A quantum dot of 21 unit cubes in three layers

Layer 1:
· · A · ·
· B C · ·
· D E · ·
F · · · ·

Layer 2:
· · G H I
J K L · ·
M N O · ·
P · · · ·

Layer 3:
· · · · ·
· Q R · ·
S T U · ·
· · · · ·

Layers are stacked along z, with x to the right and y up the page. Bound the lowest eigenvalue λ of the continuum −∇² in the union of A to U, with ψ = 0 on its surface. Then bound the probabilities of some well-occupied cubes.

Bounds, including those on probabilities, are rounded outwards (lower ones down, upper ones up). Gaps and the probabilities' ranges come from the printed bounds.

Enlarging the dot lowers λ, so the enclosing 5×4×3 box gives λ ≥ π²(1/25 + 1/16 + 1/9) ≥ 2.108. The ball of the same volume 21, with a radius just under 1.7115, lies lower too (Faber–Krahn), so λ ≥ π²/1.7115² ≥ 3.369. Along a wall-to-wall chord of length ℓ, the kinetic energy is at least π²/ℓ² per unit probability. Summed over the axis-parallel chords through a point, 1/ℓ² is 1/9 + 1/9 + 1/9 = 1/3 in L and O; 1/9 + 1/9 + 1/4 = 17/36 in C, E, G, K, M, N, T and U; 1/9 + 1/4 + 1/4 = 11/18 in B, D, Q and R; 1/9 + 1/9 + 1 = 11/9 in J; 1/9 + 1/4 + 1 = 49/36 in A, P and S; 1/9 + 1 + 1 = 19/9 in H and I; and no less in F. So λ ≥ π²/3 ≥ 3.289.

A plane section, which costs at least its own lowest level (certified separately), can replace two of the chords. Each cube then pays for its section and for the chord normal to it.

normal | sections and their lower bounds | a cheapest cube | λ ≥
x | ACEGLORU 2.72; BDKNQT 3.56; FJMPS 7.68; H, I 19.73 | G: 2.72 + π²/9 | 3.81
y | DEMNOSTU 2.72; BCJKLQR 3.26; AGHI 9.35; FP 12.33 | E: 2.72 + π²/9 | 3.81
z | GHIJKLMNOP 3.39; ABCDE, QRSTU 4.69; F 19.73 | K: 3.39 + π²/9 | 4.48

The inscribed 2×2×3 box BCDEKLNOQRTU gives λ ≤ 11π²/18 ≤ 6.032. A better trial state mixes the normalized ground states of four boxes, each extended by zero: u₁ on BCDEKLNOQRTU (2×2×3, level 6.032), u₂ on ACEGLO (1×3×2, level 13.44), u₃ on JKLMNO (3×2×1, level 13.44) and u₄ on MNOSTU (3×1×2, level 13.44). Where they overlap, (∫uᵢuⱼ, ∫∇uᵢ·∇uⱼ) is (0.394, 1.84) for u₁u₂ and u₁u₄; (0.580, 2.71) for u₁u₃; (0.174, 0.812) for u₂u₃; (0.0408, −0.0111) for u₂u₄; (0.360, 2.18) for u₃u₄. These are rounded to the safe side, and ψ = 20u₁ + u₂ + 2u₃ + u₄ has ∫ψ² ≥ 486.1376 and ∫|∇ψ|² ≤ 2869.3858, so λ ≤ 5.903.

Hersch's method gives each shared face its own number p, and adds p∫ψ² over that face to the energy on one side and −p∫ψ² on the other, which changes nothing in total. Each cube then separates into intervals with these Robin coefficients at their ends (∞ at walls), and λ is at least the lowest cube's level. The table gives each interval's two coefficients and its ground state, with rounded constants and coordinates measured within the cube, and adds up the exact levels, each rounded down.

cube | x ends: ground state | y | z | level ≥
A | (∞, ∞): sin(πx) | (−2.1, ∞): sinh(2.03(1−y)) | (∞, −1.1): sinh(0.553z) | 9.86 − 4.12 − 0.31 = 5.43
B | (∞, −0.2): sin(1.43x) | (0.2, ∞): sin(1.69(1−y)) | (∞, −0.9): sin(0.542z) | 2.05 + 2.85 + 0.29 = 5.19
C | (0.2, ∞): sin(1.69(1−x)) | (0.1, 2.1): sin(1.15(1−y) + 0.50) | (∞, −0.6): sin(1.05z) | 2.85 + 1.33 + 1.10 = 5.28
D | (∞, 0.3): sin(1.74x) | (∞, −0.2): sin(1.43y) | (∞, −0.9): sin(0.542z) | 3.03 + 2.05 + 0.29 = 5.37
E | (−0.3, ∞): sin(1.35(1−x)) | (∞, −0.1): sin(1.50y) | (∞, −0.6): sin(1.05z) | 1.82 + 2.26 + 1.10 = 5.18
F | (∞, ∞): sin(πx) | (∞, ∞): sin(πy) | (∞, −3.8): sinh(3.80z) | 9.86 + 9.86 − 14.42 = 5.30
G | (∞, 3.8): sin(2.55x) | (−2.4, ∞): sinh(2.36(1−y)) | (1.1, ∞): sin(2.06(1−z)) | 6.50 − 5.56 + 4.24 = 5.18
H | (−3.8, 3.8): exp(−3.8x) | (∞, ∞): sin(πy) | (∞, ∞): sin(πz) | −14.44 + 9.86 + 9.86 = 5.28
I | (−3.8, ∞): sinh(3.80(1−x)) | (∞, ∞): sin(πy) | (∞, ∞): sin(πz) | −14.42 + 9.86 + 9.86 = 5.30
J | (∞, −2.4): sinh(2.36x) | (−0.6, ∞): sin(1.05(1−y)) | (∞, ∞): sin(πz) | −5.56 + 1.10 + 9.86 = 5.40
K | (2.4, 0): cos(1.13(1−x)) | (0, ∞): cos(πy/2) | (0.9, 0.8): cos(1.22z − 0.64) | 1.27 + 2.46 + 1.48 = 5.21
L | (0, ∞): cos(πx/2) | (0.1, 2.4): sin(1.19(1−y) + 0.46) | (0.6, 0.9): cos(1.15z − 0.48) | 2.46 + 1.42 + 1.31 = 5.19
M | (∞, −1.5): sinh(1.29x) | (3.3, 0.6): sin(1.52y + 0.43) | (∞, 1.6): sin(2.20z) | −1.66 + 2.30 + 4.83 = 5.47
N | (1.5, 0.3): cos(1.16x − 0.91) | (∞, 0): sin(πy/2) | (0.9, 0.7): cos(1.18z − 0.65) | 1.35 + 2.46 + 1.40 = 5.21
O | (−0.3, ∞): sin(1.35(1−x)) | (∞, −0.1): sin(1.50y) | (0.6, 0.6): cos(1.04z − 0.52) | 1.82 + 2.26 + 1.08 = 5.16
P | (∞, ∞): sin(πx) | (∞, −3.3): sinh(3.29y) | (3.8, ∞): sin(2.55(1−z)) | 9.86 − 10.83 + 6.50 = 5.53
Q | (∞, 0.2): sin(1.69x) | (−0.3, ∞): sin(1.35(1−y)) | (−0.8, ∞): sin(0.759(1−z)) | 2.85 + 1.82 + 0.57 = 5.24
R | (−0.2, ∞): sin(1.43(1−x)) | (0.2, ∞): sin(1.69(1−y)) | (−0.9, ∞): sin(0.542(1−z)) | 2.05 + 2.85 + 0.29 = 5.19
S | (∞, −1.7): sinh(1.55x) | (∞, ∞): sin(πy) | (−1.6, ∞): sinh(1.43(1−z)) | −2.42 + 9.86 − 2.04 = 5.40
T | (1.7, 0.2): cos(1.15x − 0.98) | (∞, 0.3): sin(1.74y) | (−0.7, ∞): sin(0.921(1−z)) | 1.31 + 3.03 + 0.84 = 5.18
U | (−0.2, ∞): sin(1.43(1−x)) | (∞, −0.2): sin(1.43y) | (−0.6, ∞): sin(1.05(1−z)) | 2.05 + 2.05 + 1.10 = 5.20

Hence λ ≥ 5.16, set by O, which beats the planes' 4.48. Subdividing tightens this. Each row below uses the optimal p on its grid for the lower bound, and Rayleigh–Ritz with piecewise triquadratic functions for the upper one. Graded parts grow as 1:3:5 from both ends.

parts per side | numbers p | functions | lower | upper | gap/upper | time
1 | 32 | 69 | 5.23 | 5.60 | 6.6% | 10 ms
2 equal | 380 | 899 | 5.34 | 5.54 | 3.6% | 70 ms
4 equal | 3536 | 8871 | 5.421 | 5.514 | 1.7% | 1.4 s
4 graded | 3536 | 8871 | 5.446 | 5.508 | 1.1% | 1.2 s
6 graded | 12492 | 31979 | 5.472 | 5.504 | 0.58% | 11 s

Add a potential ±v where the ground state has probability P. As a trial state it gives λ(±v) ≤ λ ± vP, so with λ ≤ 5.504, Hersch's lower bounds on λ(+v) and λ(−v) confine P.

place | v | λ(+v) ≥ | λ(−v) ≥ | proved range of P | best trial state
N | 2 | 5.763 | 5.037 | 12.9% to 23.4% | 17.9%
K | 2 | 5.764 | 5.045 | 13.0% to 23.0% | 17.6%
L | 2 | 5.697 | 5.114 | 9.6% to 19.5% | 14.4%